Thermal magnetization of the spin-½ transverse-field Ising antiferromagnet on the two-leg ladder at T = 3

The infinite two-leg ladder has sites A and B in each cell (x). With a bare letter meaning cell 0, the bonds of type 1 are the translates of A–A(1) and B–B(1); those of type 2 are the translates of A–B. Each site has Pauli matrices X, Y, Z, and H is the sum of XᵢXⱼ over bonds of type 1, (1/2) XᵢXⱼ over bonds of type 2 and −4 Zᵢ over sites. Bound ⟨Z₁⟩, where spin 1 is on A, in any equilibrium state at temperature T = 3 that has all of H's symmetries.

Bounds are rounded outwards (lower ones down, upper ones up), unless marked "about". Gaps come from the printed numbers.

In equilibrium no local operator a can lower the free energy, which gives the energy–entropy balance ⟨a†[H,a]⟩/T ≥ ⟨a†a⟩ ln(⟨a†a⟩/⟨aa†⟩). The right side is convex, and so at least its tangent (1 + t)⟨a†a⟩ − c⟨aa†⟩ whenever c ≥ eᵗ.

Number the nearby sites 2 = A(1), 3 = A(−1), 4 = B, 5 = A(2), 6 = B(1). Then [H, X₁] = −8iY₁ and [H, Z₁] = −2iY₁X₂ − 2iY₁X₃ − iY₁X₄, and so on. Symmetry, with complex conjugation, reduces the averages needed below to m₁ = ⟨Z₁⟩, m₂ = ⟨X₁X₂⟩, m₃ = ⟨Y₁Y₂⟩, m₄ = ⟨Z₁Z₂⟩, m₅ = ⟨X₁X₄⟩, m₆ = ⟨Z₁X₂X₃⟩ and m₇ = ⟨Z₁X₂X₄⟩. Each inequality is scaled to whole numbers.

For a lower bound:
a = X₂ + iY₂ − X₁ − iY₁ has ⟨a†a⟩ = 4 − 4m₁ − 2m₂ − 2m₃, ⟨aa†⟩ = 4 + 4m₁ − 2m₂ − 2m₃ and ⟨a†[H,a]⟩ = −32 + 36m₁ + 8m₂ + 16m₃ − 4m₄ − 2m₅ + 4m₆ + 2m₇, and with t = −1, c = 3/8 gives −110 + 162m₁ + 23m₂ + 55m₃ − 16m₄ − 8m₅ + 16m₆ + 8m₇ ≥ 0.
a = X₂ + iY₂ + Z₁X₂ + iZ₁Y₂ has ⟨a†a⟩ = 4 − 4m₄, ⟨aa†⟩ = 4 + 8m₁ + 4m₄ and ⟨a†[H,a]⟩ = −32 − 12m₂ − 4m₃ + 32m₄ − 4m₅, and with t = −1, c = 3/8 gives −55 + 18m₁ − 24m₂ − 8m₃ + 73m₄ − 8m₅ ≥ 0.
a = X₂ + iY₂ + X₁ + iY₁ has ⟨a†a⟩ = 4 − 4m₁ + 2m₂ + 2m₃, ⟨aa†⟩ = 4 + 4m₁ + 2m₂ + 2m₃ and ⟨a†[H,a]⟩ = −32 + 28m₁ − 24m₂ − 16m₃ + 4m₄ − 2m₅ − 4m₆ − 2m₇, and with t = −2, c = 1/7 gives −64 + 62m₁ − 60m₂ − 32m₃ + 14m₄ − 7m₅ − 14m₆ − 7m₇ ≥ 0.
Stationarity, ⟨[H, X₁Y₂]⟩ = 0, gives 2m₁ + 8m₂ − 8m₃ + 2m₆ + m₇ = 0.
Added with weights 11, 1, 9, 38, these make −1841 + 2434m₁ − 7m₂ + 5m₃ + 23m₄ − 159m₅ + 126m₆ + 63m₇ ≥ 0. As no m exceeds 1 in size, m₁ ≥ 729/1217, about 0.599.

For an upper bound:
a = X₂ − iY₂ has ⟨a†a⟩ = 2 + 2m₁, ⟨aa†⟩ = 2 − 2m₁ and ⟨a†[H,a]⟩ = 16 + 16m₁ − 4m₂ − m₅, and with t = 2, c = 15/2 gives 43 − 47m₁ − 4m₂ − m₅ ≥ 0.
The positive operator (1 + X₁X₃)(1 + Y₁Y₃) gives 1 + m₂ + m₃ − m₄ ≥ 0.
The positive operator (1 − Z₃)(1 − Z₁) gives 1 − 2m₁ + m₄ ≥ 0.
Stationarity, ⟨[H, X₁Y₂]⟩ = 0, gives 2m₁ + 8m₂ − 8m₃ + 2m₆ + m₇ = 0.
Added with weights 4, 7, 7, 1, these make 186 − 200m₁ − m₂ − m₃ − 4m₅ + 2m₆ + m₇ ≥ 0. As no m exceeds 1 in size, m₁ ≤ 39/40, about 0.975.

Imposing this for every a on k connected sites, at 12 equally spaced t up to ±2.75, with stationarity and positive density matrices on k + 1 sites, is a semidefinite program. Gaps are relative to a 14-site cluster's uncertified 0.85.
k | shapes of k sites | unknown averages | m₁ ≥ | m₁ ≤ | gap | time
1 | 1 | 7 | 0.566 | 0.893 | 38% | 0.2 s
2 | 2 | 25 | 0.772 | 0.871 | 12% | 0.2 s
3 | 2 | 135 | 0.806 | 0.863 | 6.7% | 3 s

At k = 3, the range is [−0.984, 0.984] without the balance inequalities, [0.806, 0.984] with only the negative t, [0.523, 0.863] with only the positive t, and [0.796, 0.877] with four t up to ±2.25. Leaving out stationarity gives [0.780, 0.867]. At other temperatures, with the t spaced to suit, it is [0.315, 0.324] at T = 12, [0.557, 0.586] at T = 6, [0.925, 0.977] at T = 3/2 and [0.961, 0.984] at T = 3/4.